Raising a lower bound with many small moment matrices: 5 electrons in 5 orbitals of CH₂=CHCH₂···Cl···SiH₃ with Cl 2.47 Å from C2 and 2.36 Å from Si

The reacting complex CH₂=CHCH₂···Cl···SiH₃, with Cl 2.47 Å from C2 and 2.36 Å from Si, in a straight line. Bond lengths in Å: C2–H6 1.09. We keep 5 electrons in 5 localized ROHF/6-31G orbitals of the doublet, and freeze the other 52. Filled in the mean field: 1 = σ(C2–H6), 2 = σ(Cl–Si). Half filled: 3 = sp(C2). Empty: 4 = σ*(Cl–Si), 5 = σ*(C2–H6).

Let a_p and b_p remove an up and a down electron from orbital p, and E_pq = a_p†a_q + b_p†b_q. Then H = Σ h_pq E_pq + ½ Σ (pq|rs) (E_pq E_rs − δ_qr E_ps) is defined by these rounded integrals, with h_pq = h_qp and (pq|rs) = (qp|rs) = (rs|pq). Any others are set to zero. That can drop small repulsion integrals, apart from their mean field, which we add to h. With that and the rounding, this H is only a model of the active space. Energies are in millihartree.
h11 = −2095, h22 = −1626, h33 = −1594, h44 = −964, h55 = −1196, h12 = 23, h13 = −49, h14 = −18, h15 = −118, h23 = 107, h24 = −154, h25 = 4, h34 = −88, h35 = −31, h45 = −10
(11|11) = 686, (11|22) = 165, (11|33) = 438, (11|44) = 146, (11|55) = 635, (22|22) = 492, (22|33) = 209, (22|44) = 365, (22|55) = 162, (33|33) = 520, (33|44) = 182, (33|55) = 439, (44|44) = 346, (44|55) = 144, (55|55) = 637
(13|13) = 36, (14|14) = 2, (15|15) = 156, (23|23) = 15, (24|24) = 83, (34|34) = 24, (35|35) = 29
(11|12) = −5, (11|13) = −7, (11|14) = 7, (11|15) = 2, (11|23) = −42, (11|24) = 23, (11|25) = −4, (11|34) = 64, (11|35) = 26, (11|45) = 3, (22|12) = 3, (22|13) = 14, (22|14) = 2, (22|15) = 14, (22|23) = 26, (22|24) = 69, (22|34) = −22, (33|12) = −7, (33|13) = 30, (33|14) = 9, (33|15) = 98, (33|23) = −53, (33|24) = 30, (33|34) = 75, (33|35) = −6, (44|12) = 2, (44|13) = 11, (44|15) = 14, (44|23) = 26, (44|24) = 2, (44|34) = −30, (55|12) = −3, (55|13) = −12, (55|14) = 6, (55|15) = −8, (55|23) = −42, (55|24) = 22, (55|25) = −2, (55|34) = 65, (55|35) = 16
(12|13) = −4, (12|15) = −3, (12|23) = 2, (12|34) = −2, (12|35) = −3, (13|14) = 7, (13|15) = 21, (13|23) = −5, (13|24) = 4, (13|25) = −2, (13|34) = 4, (13|35) = 19, (13|45) = 5, (14|15) = 4, (14|23) = −2, (14|24) = 2, (14|34) = 2, (14|35) = 5, (15|23) = −12, (15|24) = 3, (15|25) = 2, (15|34) = 21, (15|35) = −19, (23|24) = −11, (23|34) = −17, (24|34) = 16, (25|35) = −3, (35|45) = 6

E₀ is the lowest energy of this finite-basis H for 5 electrons with total spin 1/2. ⟨H⟩ is linear in the moments γ_pq = ⟨E_pq⟩ and Γ(pq|rs) = ⟨E_pq E_rs⟩ − δ_qr γ_ps, the spin-free one- and two-electron reduced density matrices (RDMs). As H is real, we can take the state to be real, with γ_pq = γ_qp and Γ(pq|rs) = Γ(rs|pq) = Γ(qp|sr). Minimizing ⟨H⟩ over all values of the moments that meet a chosen set of necessary conditions is a semidefinite program, and gives a lower bound (the variational 2-RDM method, or bootstrap).

Our operators are the excitations E_pq, the triplet excitations M_pq = √6 b_p†a_q, the singlet pairs S_pq = b_q a_p + b_p a_q, the triplet pairs T_pq = √6 a_q a_p, the hole pairs S† and T†, and c_p = √2 a_p and c†. The square roots only clear fractions. Averaging a state over all directions of its spin leaves γ and Γ unchanged, so we always do so, for trial states too. Then γ and Γ determine the averages of our operators' products. Normal ordering gives
⟨M_pq†M_rs⟩ = 3δ_pr γ_qs − Γ(qp|rs) − 2Γ(qs|rp)
⟨S_pq†S_rs⟩ = Γ(pr|qs) + Γ(ps|qr)
⟨T_pq†T_rs⟩ = Γ(pr|qs) − Γ(ps|qr)
For holes, add 2δ_pq w_rs + 2δ_rs w_pq − δ_ps w_rq − δ_rq w_ps to each Γ(pq|rs), where w = δ − γ.

The N-representability conditions that we impose are:
- Sum rules, two for the number of electrons and one for the total spin: Σ γ_pp = 5, Σ_r Γ(pq|rr) = 4γ_pq and Σ Γ(pq|qp) = −4.
- Box bounds: 0 ≤ γ_pp ≤ 2, 0 ≤ Γ(pp|qq) ≤ 4, and any other γ is within ±1 and Γ within ±2.
- ⟨A†A⟩ ≥ 0 for each single operator A above.
- The square O†O has ⟨O†O⟩ ≥ 0 for every real combination O of the operators in a chosen basis, so that their moment matrix ⟨A†B⟩ is positive semidefinite. It has a block for each type of operator, and the constant 1 counts as type E. Complete blocks give the P (S, T), Q (S†, T†) and G (E, M) conditions.

This H is small enough to diagonalize, so we do that first. To make a trial state, we take the main kets of the exact lowest state, and optimize and round their amplitudes. This trial state, which we don't normalize, gives an upper bound. In its kets, pq creates the singlet pair a_p†b_q† + a_q†b_p†, pp creates a_p†b_p†, and a lone p creates a_p†.
ψ = 200|11 22 3⟩ − 18|22 55 3⟩ − 17|11 44 3⟩ + 9|11 23 4⟩ + 5|11 44 2⟩ + 5|22 35 1⟩ − 4|11 22 4⟩ − 3|11 33 4⟩ − 3|15 22 4⟩ + 3|22 33 5⟩ − 3|22 55 1⟩ + 2|11 24 3⟩ + 2|15 22 3⟩ − |15 33 2⟩ − |23 55 4⟩ + |44 55 3⟩
Its energy is U ≈ −5979.507, and its correlation energy, counted from its first ket, is 25. The orbitals hold 1.98, 1.98, 1.00, 0.02 and 0.02 electrons. By the gap we mean U minus the lower bound, and by a gain or loss a rise or fall of the lower bound. We also solve with complete blocks beforehand, and use that bound and E₀ to judge our progress and decide when to stop.

We start with these operators in the basis:
Complete blocks: E, S†
The bound is then −5991.17.

Small matrices are cheaper than large ones, so instead of enlarging that basis we now choose small sets of operators of one type, and require each set's own moment matrix to be positive semidefinite. Sets may overlap. A step can start a new set, extend one, or merge two, and its cost is the number of new entries below the diagonal. At each step we look for moves that would rule out the current minimizer, and shortlist them by cheap estimates that use ψ. We try each candidate by solving again, and keep the one that gains most for its cost. Those that we show or work through are picked afterwards: the best of each sort of move, and a random sample of the others. Choices are made before rounding, and ties or very near ties are broken arbitrarily. Gains, losses and computed bounds follow from the rounded gaps, so a very small gain or loss shows as zero. Moments, matrix entries, weights and other diagnostics are each rounded from unrounded values, so they can disagree in the last digits, or show as zero when small. Numbers are computed in floating point unless they are called proved. Proved bounds are rounded outwards, and the windows between them come from the printed numbers, as do percentages. By the minimizer we mean the optimal moments, taken near their analytic centre if they aren't unique.

Step 1. The gap is 11.66. We try 18 candidates, and show 5.
The off-diagonal moments that lower the minimizer's energy most, relative to ψ, are Γ(11|34) = −0.13 (−0.04 in ψ; coefficient 128 in ⟨H⟩, counting every term with this moment), γ23 = −0.05 (0.00 in ψ; coefficient 214 in ⟨H⟩), Γ(15|15) = −0.22 (−0.18 in ψ; coefficient 156 in ⟨H⟩) and Γ(24|24) = −0.20 (−0.17 in ψ; coefficient 83 in ⟨H⟩).
The minimizer has Γ(15|15) = −0.218 (−0.18 in ψ; coefficient 156 in ⟨H⟩), Γ(11|55) = 0.007 (0.002 in ψ), Γ(15|51) = 0.007 (−0.001 in ψ; coefficient 156 in ⟨H⟩), γ11 = 1.97 and γ55 = 0.021. For O = M15 − 0.1 M51,
⟨O†O⟩ = [3γ55 − 2Γ(11|55) − Γ(15|51)] + 0.01[3γ11 − 2Γ(11|55) − Γ(15|51)] + 0.6Γ(15|15) = 0.042 + 0.059 − 0.131 = −0.030, against 0.0039 in ψ.
candidate | a violated O | ⟨O†O⟩ | in ψ | cost | gain
start {M15, M51} | M15 − 0.1 M51 | −0.030 | 0.0039 | 1 | 0.76
start {M22, M23} | M22 + 0.5 M23 | −0.013 | 0.0080 | 1 | 0.32
start {S22, S44} | S44 + 0.1 S22 | −0.040 | 0.0035 | 1 | 1.05
start {S33, S55} | S33 + S55 | −0.37 | 0.035 | 1 | 0.95
start {T15, T35} | T15 − 0.5 T35 | −0.0085 | 0.0059 | 1 | 0.32
We start {S22, S44}.

The dual solution is a certificate: it writes ⟨H⟩ as the bound plus nonnegative terms, such as weighted squares. A term's slack is its value in ψ, so the slacks add up to the gap and show where the bound, or ψ, falls short. In a tight certificate, an operator's square can therefore have a large weight only if the operator nearly annihilates ψ. A certificate's split into squares isn't unique, so squares that we quote in different places can come from different splits.

Step 2. The gap is 10.61. We try 18 candidates, and show 6.
Slack in each block or other part of the certificate, leaving out any that rounds to zero: single operators 1.2, E 6.2, S 0.2, S† 3.0.
The minimizer has Γ(15|15) = −0.22 (−0.18 in ψ; coefficient 156 in ⟨H⟩) and Γ(13|45) = 0.007 (−0.001 in ψ; coefficient 10 in ⟨H⟩). For A = M15, B = M34 and C = M51,
⟨A†A⟩ = 3γ55 − 2Γ(11|55) − Γ(15|51) = 0.052
⟨A†B⟩ = −2Γ(13|45) − Γ(15|43) = −0.023, ⟨B†B⟩ = 3γ44 − 2Γ(33|44) − Γ(34|43) = 0.04
⟨A†C⟩ = −3Γ(15|15) = 0.66, ⟨B†C⟩ = −2Γ(14|35) − Γ(15|34) = 0.12, ⟨C†C⟩ = 3γ11 − 2Γ(11|55) − Γ(15|51) = 5.91
So O = A + 0.5B − 0.1C has ⟨O†O⟩ = −0.046, against 0.010 in ψ.
candidate | a violated O | ⟨O†O⟩ | in ψ | cost | gain
add S33 to {S22, S44} | S33 + 0.8 S44 | −0.13 | 0.022 | 2 | 0.41
start {M11, M22, M44} | M11 − 0.6 M22 − 0.5 M44 | −0.030 | 0.014 | 3 | 0.78
start {M11, M44} | M11 − 0.5 M44 | −0.014 | 0.0082 | 1 | 0.49
start {M15, M34, M51} | M15 + 0.5 M34 − 0.1 M51 | −0.046 | 0.010 | 3 | 1.28
start {S33, S44} | S33 + 0.8 S44 | −0.13 | 0.022 | 1 | 0.30
start {S33, S55} | S33 + 0.9 S55 | −0.27 | 0.029 | 1 | 0.73
We start {S33, S55}.

Step 3. The gap is 9.88. We try 19 candidates, and show 8.
Terms with most slack, taking at most one from each block: the square of E35 − 0.51 E44 + 0.49 E24 + 1.05 + … with weight 62 has 1.8; the square of S13† + 0.32 S25† − 0.24 S24† + 0.12 S15† + … with weight 66 has 1.1.
The minimizer has Γ(15|15) = −0.219 (−0.18 in ψ; coefficient 156 in ⟨H⟩), Γ(55|55) = 0.012 (0.016 in ψ) and Γ(11|11) = 1.97. For O = S55 + 0.1 S11,
⟨O†O⟩ = 2Γ(55|55) + 0.02Γ(11|11) + 0.4Γ(15|15) = 0.024 + 0.039 − 0.088 = −0.025, against 0.0014 in ψ.
candidate | a violated O | ⟨O†O⟩ | in ψ | cost | gain
merge {S22, S44} and {S33, S55} | S33 + 0.9 S44 + 0.1 S55 | −0.16 | 0.027 | 4 | 0.46
add S11 to {S33, S55} | S55 + 0.1 S11 | −0.025 | 0.0014 | 2 | 0.65
start {M11, M22, M44} | M11 − 0.7 M22 − 0.6 M44 | −0.041 | 0.017 | 3 | 0.82
start {M11, M44} | M11 − 0.6 M44 | −0.018 | 0.010 | 1 | 0.52
start {M15, M43, M51} | M15 − 0.1 M51 − 0.04 M43 | −0.023 | 0.0087 | 3 | 0.63
start {S11, S13, S55} | S55 + 0.1 S11 − 0.1 S13 | −0.031 | 0.0054 | 3 | 0.59
start {S13, S45} | S45 + 0.1 S13 | −0.0065 | 0.0073 | 1 | 0.16
start {S33, S44} | S33 + 0.9 S44 | −0.16 | 0.027 | 1 | 0.30
We start {M11, M44}.

Step 4. The gap is 9.36. We try 19 candidates, and show 8.
For A = M11 and B = M22,
⟨A†A⟩ = 3γ11 − 3Γ(11|11) = 0.001
⟨A†B⟩ = −Γ(11|22) − 2Γ(12|21) = 0.014, ⟨B†B⟩ = 3γ22 − 3Γ(22|22) = 0.004
So O = A − 0.9B has ⟨O†O⟩ = −0.021, against 0.015 in ψ.
candidate | a violated O | ⟨O†O⟩ | in ψ | cost | gain
merge {S22, S44} and {S33, S55} | S33 + 0.9 S44 + 0.1 S55 | −0.19 | 0.027 | 4 | 0.50
add M22 to {M11, M44} | M11 − 0.9 M22 | −0.021 | 0.015 | 2 | 0.30
add M55 to {M11, M44} | M11 + 0.6 M55 − 0.5 M44 | −0.016 | 0.0093 | 2 | 0.62
start {M11, M22} | M11 − 0.9 M22 | −0.021 | 0.015 | 1 | 0.20
start {M11, M22, M55} | M11 − 0.9 M22 + 0.5 M55 | −0.038 | 0.015 | 3 | 0.49
start {M15, M34, M51} | M15 + 0.5 M34 − 0.1 M51 | −0.044 | 0.010 | 3 | 1.10
start {M15, M43, M51} | M15 − 0.1 M51 − 0.05 M43 | −0.023 | 0.011 | 3 | 0.57
start {M15, M51} | M15 − 0.1 M51 | −0.016 | 0.0039 | 1 | 0.35
We start {M15, M34, M51}.

Step 5. The gap is 8.26. We try 18 candidates, and show 7.
candidate | a violated O | ⟨O†O⟩ | in ψ | cost | gain
merge {S22, S44} and {S33, S55} | S33 + 0.8 S44 + 0.1 S55 | −0.13 | 0.022 | 4 | 0.38
add M55 to {M11, M44} | M55 − 0.7 M44 | −0.015 | 0.011 | 2 | 0.31
add M33 to {M15, M34, M51} | M15 − 0.1 M51 − 0.07 M33 | −0.010 | 0.0085 | 3 | 0.43
add S23 to {S22, S44} | S44 + 0.1 S22 + 0.1 S23 | −0.015 | 0.0036 | 2 | 0.44
start {M11, M22} | M11 − 0.9 M22 | −0.024 | 0.015 | 1 | 0.22
start {M22, M23} | M22 + 0.7 M23 | −0.012 | 0.010 | 1 | 0.13
start {T23†, T24†} | T24† − 0.5 T23† | −0.012 | 0.0056 | 1 | 0.29
We start {T23†, T24†}.

Step 6. The gap is 7.97. We try 18 candidates, and show 5.
The minimizer has Γ(34|34) = −0.069 (0.00 in ψ; coefficient 24 in ⟨H⟩), Γ(33|33) = 0.00 and Γ(44|44) = 0.02. For O = S33 + 0.9 S44,
⟨O†O⟩ = 2Γ(33|33) + 1.62Γ(44|44) + 3.6Γ(34|34) = 0.00 + 0.03 − 0.25 = −0.22, against 0.027 in ψ.
candidate | a violated O | ⟨O†O⟩ | in ψ | cost | gain
merge {S22, S44} and {S33, S55} | S33 + 0.9 S44 + 0.1 S55 | −0.21 | 0.027 | 4 | 0.44
add M31 to {M15, M34, M51} | M15 + 0.3 M34 − 0.1 M51 − 0.03 M31 | −0.0020 | 0.0059 | 3 | 0.12
add M33 to {M15, M34, M51} | M15 − 0.1 M51 − 0.07 M33 | −0.012 | 0.0085 | 3 | 0.50
add S33 to {S22, S44} | S33 + 0.9 S44 | −0.22 | 0.027 | 2 | 0.44
start {S33, S44} | S33 + 0.9 S44 | −0.22 | 0.027 | 1 | 0.30
We start {S33, S44}.

Step 7. The gap is 7.67. We try 18 candidates, and show 5.
Slack by part: single operators 0.3, E 4.9, M 0.6, S 0.3, S† 1.2, T† 0.4.
The minimizer has Γ(34|34) = −0.010 (0.000 in ψ; coefficient 24 in ⟨H⟩), Γ(24|24) = −0.216 (−0.17 in ψ; coefficient 83 in ⟨H⟩), Γ(22|22) = 1.97, Γ(23|23) = 0.00, Γ(33|33) = 0.004 and Γ(44|44) = 0.024. For O = S44 + 0.8 S33 + 0.1 S22,
⟨O†O⟩ = 2Γ(44|44) + 1.28Γ(33|33) + 0.02Γ(22|22) + 3.2Γ(34|34) + 0.4Γ(24|24) + 0.32Γ(23|23) = 0.048 + 0.005 + 0.039 − 0.032 − 0.086 + 0.000 = −0.026, against 0.0049 in ψ.
candidate | a violated O | ⟨O†O⟩ | in ψ | cost | gain
merge {S22, S44} and {S33, S44} | S44 + 0.8 S33 + 0.1 S22 | −0.026 | 0.0049 | 1 | 0.14
add M33 to {M15, M34, M51} | M15 − 0.1 M51 − 0.07 M33 | −0.013 | 0.0085 | 3 | 0.59
add S22 to {S33, S44} | S44 + 0.8 S33 + 0.1 S22 | −0.026 | 0.0049 | 2 | 0.14
start {M22, M55} | M22 − M55 | −0.028 | 0.017 | 1 | 0.24
start {M44, M55} | M55 − 0.9 M44 | −0.025 | 0.016 | 1 | 0.10
We start {M22, M55}.

Step 8. The gap is 7.43. We try 18 candidates, and show 8.
The minimizer has Γ(34|34) = −0.0082 (0.000 in ψ; coefficient 24 in ⟨H⟩), Γ(24|24) = −0.208 (−0.17 in ψ; coefficient 83 in ⟨H⟩), Γ(22|22) = 1.97, Γ(23|23) = 0.001, Γ(33|33) = 0.003 and Γ(44|44) = 0.022. For O = S44 + 0.8 S33 + 0.1 S22,
⟨O†O⟩ = 2Γ(44|44) + 1.28Γ(33|33) + 0.02Γ(22|22) + 3.2Γ(34|34) + 0.4Γ(24|24) + 0.32Γ(23|23) = 0.044 + 0.004 + 0.039 − 0.026 − 0.083 + 0.000 = −0.022, against 0.0049 in ψ.
candidate | a violated O | ⟨O†O⟩ | in ψ | cost | gain
merge {M11, M44} and {M22, M55} | M11 − 0.9 M22 + 0.6 M55 | −0.027 | 0.016 | 4 | 0.73
merge {S22, S44} and {S33, S44} | S44 + 0.8 S33 + 0.1 S22 | −0.022 | 0.0049 | 1 | 0.12
add M22 to {M11, M44} | M11 − 0.8 M22 | −0.013 | 0.013 | 2 | 0.21
add M33 to {M15, M34, M51} | M15 − 0.1 M51 − 0.07 M33 | −0.012 | 0.0085 | 3 | 0.61
add M11 to {M22, M55} | M11 − 0.8 M22 | −0.013 | 0.013 | 2 | 0.29
add S33 to {S22, S44} | S44 + 0.8 S33 + 0.1 S22 | −0.022 | 0.0049 | 2 | 0.12
add S11 to {S33, S55} | S55 + 0.8 S33 + 0.1 S11 | −0.022 | 0.0026 | 2 | 0.15
start {M15, M33, M51} | M15 − 0.1 M51 − 0.07 M33 | −0.012 | 0.0085 | 3 | 0.39
We add M33 to {M15, M34, M51}.

Step 9. The gap is 6.82. We try 18 candidates, and show 8.
Terms with most slack: the square of E13 + 0.75 E35 + 0.62 E54 + 0.41 E24 + … with weight 45 has 1.3; the square of S24† + 0.74 S23† − 0.7 S11† − 0.35 S22† + … with weight 25 has 0.7.
The minimizer has γ44 = 0.026 (0.020 in ψ) and γ23 = −0.05 (0.00 in ψ; coefficient 214 in ⟨H⟩). For A = T24†, B = T15† and C = T34†,
⟨A†A⟩ = 6 − 3γ22 − 3γ44 + Γ(22|44) − Γ(24|42) = 0.002
⟨A†B⟩ = Γ(12|54) − Γ(14|52) = 0.010, ⟨B†B⟩ = 6 − 3γ11 − 3γ55 + Γ(11|55) − Γ(15|51) = 0.000
⟨A†C⟩ = −3γ23 + Γ(23|44) − Γ(24|43) = 0.12, ⟨B†C⟩ = Γ(13|54) − Γ(14|53) = 0.00, ⟨C†C⟩ = 6 − 3γ33 − 3γ44 + Γ(33|44) − Γ(34|43) = 2.95
So O = A − 0.9B − 0.04C has ⟨O†O⟩ = −0.021, against 0.013 in ψ.
candidate | a violated O | ⟨O†O⟩ | in ψ | cost | gain
merge {M11, M44} and {M22, M55} | M55 − 0.8 M44 − 0.5 M22 | −0.026 | 0.018 | 4 | 0.59
merge {S22, S44} and {S33, S55} | S44 + 0.9 S33 + 0.2 S55 + 0.1 S22 | −0.030 | 0.0066 | 4 | 0.15
add M22 to {M11, M44} | M11 − 0.8 M22 | −0.013 | 0.013 | 2 | 0.16
add M55 to {M11, M44} | M55 − 0.8 M44 | −0.018 | 0.013 | 2 | 0.26
add S23 to {S33, S44} | S33 + 0.5 S44 + 0.1 S23 | −0.011 | 0.014 | 2 | 0.09
start {M11, M22} | M11 − 0.8 M22 | −0.013 | 0.013 | 1 | 0.08
start {M24, M33, M42} | M24 + 0.1 M33 − 0.1 M42 | −0.020 | 0.014 | 3 | 0.98
start {T15†, T24†, T34†} | T24† − 0.9 T15† − 0.04 T34† | −0.021 | 0.013 | 3 | 0.08
We start {M24, M33, M42}.

Steps 10 to 22, showing only what we keep:
step | gap | choice | cost | gain
10 | 5.84 | add M43 to {M24, M33, M42} | 3 | 0.54
11 | 5.30 | start {T15, T24} | 1 | 0.08
12 | 5.22 | merge {S22, S44} and {S33, S44} | 1 | 0.08
13 | 5.14 | start {T15, T34} | 1 | 0.08
14 | 5.06 | add M53 to {M15, M33, M34, M51} | 4 | 0.28
15 | 4.78 | add M31 to {M15, M33, M34, M51, M53} | 5 | 0.31
16 | 4.47 | add S11 to {S33, S55} | 2 | 0.09
17 | 4.38 | start {M13, M44} | 1 | 0.04
18 | 4.34 | add M32 to {M24, M33, M42, M43} | 4 | 0.14
19 | 4.20 | add M43 to {M15, M31, M33, M34, M51, M53} | 6 | 0.19
20 | 4.01 | start {M44, M55} | 1 | 0.07
21 | 3.94 | add S34 to {S11, S33, S55} | 3 | 0.10
22 | 3.84 | add M23 to {M15, M31, M33, M34, M43, M51, M53} | 7 | 0.15

We stop here to keep the program small. We end with 11 sets and 54 entries, for which the bound is −5983.20 and the gap is 3.69:
set | loss if removed
M11, M44 | 0.01
M22, M55 | 0.05
M13, M44 | 0.04
M24, M32, M33, M42, M43 | 1.68
M44, M55 | 0.06
M15, M23, M31, M33, M34, M43, M51, M53 | 2.89
S22, S33, S44 | 1.38
S11, S33, S34, S55 | 1.81
T15, T24 | 0.02
T15, T34 | 0.03
T23†, T24† | 0.01
Merging all the sets of each type would take 139 entries and leave a gap of 3.37.

Completing every block, which gives all of P, Q and G, would leave a gap of 2.937. Adding the T1 and T2 conditions as well, ⟨O†O + OO†⟩ ≥ 0 for every cubic O, would leave 0.512.

The sum-of-squares certificate for the conditions that we chose, rounded to rational numbers and verified in exact arithmetic, proves E₀ ≥ −5983.21. These are some of its main squares:
weight | operator | slack
354 | E15 − 0.26 E11 − 0.26 E55 + 0.91 + … | 0.26
226 | E22 + 0.98 E44 − 0.36 E34 − 1.57 + … | 0.29
140 | M15 − 0.09 M51 − 0.06 M23 − 0.04 M33 + … | 0.36
131 | M24 − 0.09 M42 + 0.05 M33 − 0.03 M43 + … | 0.09
120 | E55 + E11 − 0.23 E13 − 2 + … | 0.07
20 | S11† − 0.53 S23† + 0.32 S33† + 0.1 S55† + … | 0.11
The sum E11 + E55 counts the electrons in σ(C2–H6) and σ*(C2–H6) together, and that number fluctuates much less than its parts: its variance is 0.00044 in ψ, against 0.034 for E11 alone.
The sum E22 + E44 counts the electrons in σ(Cl–Si) and σ*(Cl–Si) together, and that number fluctuates much less than its parts: its variance is 0.0017 in ψ, against 0.033 for E22 alone.
To see why M15 and M51 go together, note that M15|22 55 3⟩ = −M51|11 22 3⟩. These kets have amplitudes −18 and 200 in ψ, so they cancel in M15 − 0.09 M51. Its square averages to 0.0033 in ψ, against 0.051 for M15 alone.

With the trial state, we have proved −5983.21 ≤ E₀ ≤ −5979.50, a window of 3.71, or 15% of ψ's correlation energy. Our earlier diagonalization gave E₀ ≈ −5979.92, so the lower bound is off by 3.29 and the upper by 0.42.